Traces of powers of H for seven Pauli strings on four qubits

Each site has a spin ½ with Pauli matrices X, Y, Z, and a string is a product of these. From symmetries and four moments of the spectrum, bound the lowest eigenvalue E₀ of
  (a) H = −2X₃ + 4X₁Z₂ − Y₁X₃ − X₁Z₄ + 2Z₃Z₄ − 4Y₃Z₄ + 3Z₁Z₂X₃
  (b) H = X₃ − X₁Z₂ − 3Y₁X₃ − X₁Z₄ − Z₃Z₄ + Y₃Z₄ − Z₁Z₂X₃

Bounds are rounded outwards (lower ones down, upper ones up). Percentages come from the rounded numbers as printed.

(a) Let τ be the trace divided by 16, which picks out the constant term. Then τ(H) = 0 and τ(H²) = 4 + 16 + 1 + 1 + 4 + 16 + 9 = 51. The commuting pairs give
  2(−2X₃)(4X₁Z₂) = −16X₁Z₂X₃
  2(−2X₃)(−Y₁X₃) = 4Y₁
  2(−2X₃)(−X₁Z₄) = 4X₁X₃Z₄
  2(−2X₃)(3Z₁Z₂X₃) = −12Z₁Z₂
  2(4X₁Z₂)(−X₁Z₄) = −8Z₂Z₄
  2(4X₁Z₂)(2Z₃Z₄) = 16X₁Z₂Z₃Z₄
  2(4X₁Z₂)(−4Y₃Z₄) = −32X₁Z₂Y₃Z₄
  2(−X₁Z₄)(2Z₃Z₄) = −4X₁Z₃
  2(−X₁Z₄)(−4Y₃Z₄) = 8X₁Y₃
so H² = 51 − 16X₁Z₂X₃ + 4Y₁ + 4X₁X₃Z₄ − 12Z₁Z₂ − 8Z₂Z₄ + 16X₁Z₂Z₃Z₄ − 32X₁Z₂Y₃Z₄ − 4X₁Z₃ + 8X₁Y₃. Pairing equal strings, τ(H³) = 0 and τ(H⁴) = 51² + 16² + 4² + 4² + 12² + 8² + 16² + 32² + 4² + 8² = 4457.

By Samuelson's inequality, a value taken by a fraction w of a list is within √(variance·(1/w − 1)) of its mean. With w = 1/16, E₀ ≥ −√(51·15) = −3√85 ≥ −27.6587. But Z₂ and Y₁X₂X₃X₄ commute with H and anticommute with each other, so every level is at least double. Then w = 1/8 and E₀ ≥ −√357 ≥ −18.8945.

The same inequality holds for the spectrum of (H − 5/2)². For (H − a)², the mean is τ(H²) + a² and the variance is τ(H⁴) − τ(H²)² − 4aτ(H³) + 4a²τ(H²). Here the mean is 51 + 25/4 = 229/4 and the variance is 4457 − 2601 + 1275 = 3131. So (E₀ − 5/2)² ≤ 229/4 + √(3131·7) = 229/4 + √21917, and E₀ ≥ −11.8281.

The best mixed state proportional to (H − b)² has as its energy the lower root of τ(H²)x² − τ(H³)x − τ(H²)². From 51x² − 2601 = 0, E₀ ≤ −√51 ≤ −7.1414. To do better, take these blocks side by side (unnormalized, with Z = 1 on ↑):
  (6 + i)|↑↑↓⟩ + (1 − 3i)|↑↓↓⟩ − 7|↓↑↓⟩ + (−3 + 4i)|↓↓↓⟩ on sites 1, 3 and 4, with ⟨X₁⟩ = −114/121, ⟨X₃⟩ = 48/121, ⟨X₁Z₄⟩ = 114/121, ⟨Y₁X₃⟩ = 12/121, ⟨Z₁X₃⟩ = −36/121, ⟨Y₃Z₄⟩ = 94/121, ⟨Z₃Z₄⟩ = −51/121
  |↑⟩ on site 2, with ⟨Z₂⟩ = 1
A term's mean is the product of its parts' means in the blocks. This gives ⟨H⟩ = −2·(48/121) + 4·(−114/121) − 12/121 − 114/121 + 2·(−51/121) − 4·(94/121) + 3·(−36/121) = −1264/121 ≤ −10.4462.

Hence −11.8281 ≤ E₀ ≤ −10.4462, a gap of 13% of the trial energy's depth below the spectrum's mean (at 0). Numerically (uncertified) E₀ ≈ −10.4688, so the lower bound has 98% of the slack.

(b) Here τ(H²) = 1 + 1 + 9 + 1 + 1 + 1 + 1 = 15. The commuting pairs give
  2(X₃)(−X₁Z₂) = −2X₁Z₂X₃
  2(X₃)(−3Y₁X₃) = −6Y₁
  2(X₃)(−X₁Z₄) = −2X₁X₃Z₄
  2(X₃)(−Z₁Z₂X₃) = −2Z₁Z₂
  2(−X₁Z₂)(−X₁Z₄) = 2Z₂Z₄
  2(−X₁Z₂)(−Z₃Z₄) = 2X₁Z₂Z₃Z₄
  2(−X₁Z₂)(Y₃Z₄) = −2X₁Z₂Y₃Z₄
  2(−X₁Z₄)(−Z₃Z₄) = 2X₁Z₃
  2(−X₁Z₄)(Y₃Z₄) = −2X₁Y₃
so H² = 15 − 2X₁Z₂X₃ − 6Y₁ − 2X₁X₃Z₄ − 2Z₁Z₂ + 2Z₂Z₄ + 2X₁Z₂Z₃Z₄ − 2X₁Z₂Y₃Z₄ + 2X₁Z₃ − 2X₁Y₃. Pairing equal strings, τ(H³) = 0 and τ(H⁴) = 15² + 2² + 6² + 2² + 2² + 2² + 2² + 2² + 2² + 2² = 293.

With w = 1/16, E₀ ≥ −√(15·15) = −15. Again every level is at least double. Then w = 1/8 and E₀ ≥ −√105 ≥ −10.2470.

The same inequality holds for the spectrum of (H − 1/2)². Here the mean is 15 + 1/4 = 61/4 and the variance is 293 − 225 + 15 = 83. So (E₀ − 1/2)² ≤ 61/4 + √(83·7) = 61/4 + √581, and E₀ ≥ −5.7733.

From 15x² − 225 = 0, E₀ ≤ −√15 ≤ −3.8729. To do better, take these blocks side by side:
  (3 + 2i)|↑↑↑⟩ + (−1 − 3i)|↑↓↑⟩ + 5|↓↑↑⟩ − 3|↓↓↑⟩ on sites 1, 3 and 4, with ⟨X₁⟩ = ⟨X₁Z₄⟩ = 12/19, ⟨X₃⟩ = −16/19, ⟨Y₁X₃⟩ = 14/19, ⟨Z₁X₃⟩ = 4/19, ⟨Y₃Z₄⟩ = −14/57, ⟨Z₃Z₄⟩ = 1/3
  |↑⟩ on site 2, with ⟨Z₂⟩ = 1
This gives ⟨H⟩ = −16/19 − 12/19 − 3·(14/19) − 12/19 − 1/3 − 14/57 − 4/19 = −97/19 ≤ −5.1052.

Hence −5.7733 ≤ E₀ ≤ −5.1052, a gap of 13% of the trial energy's depth below the spectrum's mean (at 0). Numerically E₀ ≈ −5.1362, so the lower bound has 95% of the slack.